A particle in a polyiamond of 39 triangles

·· ·· ·· ·· ▼A ▲B ·· ▲C ·· ·· ··
·· ·· ▲D ▼E ▲F ▼G ▲H ▼I ▲J ·· ··
▼K ▲L ▼M ▲N ▼O ▲P ▼Q ▲R ▼S ▲T ▼U
▲V ▼W ▲X ▼Y ▲Z ▼a ▲b ▼c ▲d ▼e ··
·· ▲f ▼g ▲h ▼i ▲j ▼k ·· ▼l ·· ··
·· ·· ·· ·· ·· ▼m ·· ·· ·· ·· ··

These equilateral triangles of side 1 are joined along their common edges. Bound the lowest eigenvalue λ₁ of the continuum −∇² with hard walls. How fast do the bounds converge?

Bounds are rounded outwards (lower ones down, upper ones up), and the tabulated levels μ are rounded down. Gaps and errors come from the printed numbers.

The area is 39√3/4, so Faber–Krahn gives λ₁ ≥ 1.075. Along the three lattice directions, chord lengths ℓ are at most (6, 5, 5) in Q; (6, 5, 4) in N, O, P and R; (5, 5, 4) in G, H, Y, Z, a and c. Each chord costs at least π²/ℓ², |∇ψ|² is 2/3 of the three squared derivatives' sum, and no triangle, listed or not, has a smaller Σ1/ℓ² than the first, so λ₁ ≥ (2π²/3)(1/36 + 1/25 + 1/25) ≥ 0.7091.

Crouzeix–Raviart functions are linear on each triangle and match only at edge midpoints. Their lowest level μ obeys μu = 16u − 4s, where s sums u over the other edges of an edge's two triangles. By Collatz–Wielandt, the largest s/u for any positive u on the 47 inner edges bounds μ from below:

edge | u | s | s/u ≤
AB | 10 | 34 | 3.400
BG | 34 | 10 + 56 + 58 = 124 | 3.648
CI | 21 | 49 + 28 = 77 | 3.667
DE | 21 | 35 + 41 = 76 | 3.620
DM | 35 | 21 + 42 + 65 = 128 | 3.658
EF | 41 | 21 + 56 + 74 = 151 | 3.683
FG | 56 | 34 + 41 + 74 + 58 = 207 | 3.697
FO | 74 | 41 + 56 + 84 + 93 = 274 | 3.703
GH | 58 | 34 + 56 + 49 + 75 = 214 | 3.690
HI | 49 | 21 + 58 + 75 + 28 = 182 | 3.715
HQ | 75 | 58 + 49 + 92 + 79 = 278 | 3.707
IJ | 28 | 21 + 49 + 32 = 102 | 3.643
JS | 32 | 28 + 57 + 33 = 118 | 3.688
KL | 21 | 42 + 35 = 77 | 3.667
LM | 42 | 35 + 21 + 35 + 65 = 156 | 3.715
LW | 35 | 21 + 42 + 22 + 45 = 130 | 3.715
MN | 65 | 35 + 42 + 84 + 80 = 241 | 3.708
NO | 84 | 74 + 65 + 80 + 93 = 312 | 3.715
NY | 80 | 65 + 84 + 67 + 81 = 297 | 3.713
OP | 93 | 74 + 84 + 92 + 95 = 345 | 3.710
PQ | 92 | 75 + 93 + 95 + 79 = 342 | 3.718
Pa | 95 | 93 + 92 + 87 + 80 = 352 | 3.706
QR | 79 | 75 + 92 + 57 + 67 = 291 | 3.684
RS | 57 | 32 + 79 + 67 + 33 = 211 | 3.702
Rc | 67 | 79 + 57 + 65 + 47 = 248 | 3.702
ST | 33 | 32 + 57 + 14 + 19 = 122 | 3.697
TU | 14 | 33 + 19 = 52 | 3.715
Te | 19 | 33 + 14 + 23 = 70 | 3.685
VW | 22 | 35 + 45 = 80 | 3.637
WX | 45 | 35 + 22 + 67 + 43 = 167 | 3.712
XY | 67 | 80 + 45 + 43 + 81 = 249 | 3.717
Xg | 43 | 45 + 67 + 19 + 27 = 158 | 3.675
YZ | 81 | 80 + 67 + 87 + 67 = 301 | 3.717
Za | 87 | 95 + 81 + 67 + 80 = 323 | 3.713
Zi | 67 | 81 + 87 + 37 + 41 = 246 | 3.672
ab | 80 | 95 + 87 + 65 + 47 = 294 | 3.675
bc | 65 | 67 + 80 + 47 + 47 = 241 | 3.708
bk | 47 | 80 + 65 + 29 = 174 | 3.703
cd | 47 | 67 + 65 + 23 + 19 = 174 | 3.703
de | 23 | 19 + 47 + 19 = 85 | 3.696
dl | 19 | 47 + 23 = 70 | 3.685
fg | 19 | 43 + 27 = 70 | 3.685
gh | 27 | 43 + 19 + 37 = 99 | 3.667
hi | 37 | 67 + 27 + 41 = 135 | 3.649
ij | 41 | 67 + 37 + 29 + 19 = 152 | 3.708
jk | 29 | 47 + 41 + 19 = 107 | 3.690
jm | 19 | 41 + 29 = 70 | 3.685

So μ ≥ 16 − 4×171/46 = 26/23, from PQ. Liu's bound 1/λ₁ ≤ 1/μ + (0.1893h)² allows for what such functions miss on triangles of side h. With h = 1 it gives λ₁ ≥ 1.086. From above, take a continuous piecewise linear ψ with these values on the lattice with h = 1/2, where dots lie on the wall:

                 ·   ·   ·       ·
                   ·   1   ·   ·   ·
             ·   ·   ·   3   ·   2   ·
           ·   5   7   9   9   7   4   ·
 ·   ·   ·   6  11  14  15  13  10   5   ·   ·   ·
   ·   2   7  13  17  19  18  14  10   5   1   ·
     ·   5  11  16  19  19  16  12   7   3   ·
   ·   2   7  12  16  17  15  10   6   3   ·
 ·   ·   ·   7  11  13  12   8   ·   2   ·
       ·   2   5   7   7   5   ·   ·   ·
     ·   ·   ·   ·   ·   2   ·       ·
                       ·   ·
                         ·

With Σψ² = 6106 and Σψψ′ = 16668 over neighbouring pairs, λ₁ ≤ 32(18318 − 16668)/(18318 + 16668) ≤ 1.510. On finer meshes, the same two methods give:

h | edges | μ | lower | upper | gap/upper | time
1/2 | 211 | 1.3134 | 1.2981 | 1.4978 | 13% | 20 ms
1/4 | 890 | 1.36054 | 1.35640 | 1.43107 | 5.2% | 30 ms
1/8 | 3652 | 1.379599 | 1.37853 | 1.40768 | 2.1% | 0.1 s
1/16 | 14792 | 1.38738 | 1.38711 | 1.39887 | 0.84% | 1.5 s (also bounding λ₂ to λ₅)

Given λ₂ ≥ 2.9 from the last mesh, Lehmann–Goerisch with 3445 quartic functions narrows this to 1.392935 ≤ λ₁ ≤ 1.392987.

Against λ₁ ≈ 1.39296, halving h divides the lower bound's error by 2.59, 2.53 and 2.47 in turn, and the upper bound's by 2.75, 2.59 and 2.49. The widest corners are 300°, where ψ grows as r^(3/5), so the factor should tend to 2^(6/5) = 2.30 rather than 4.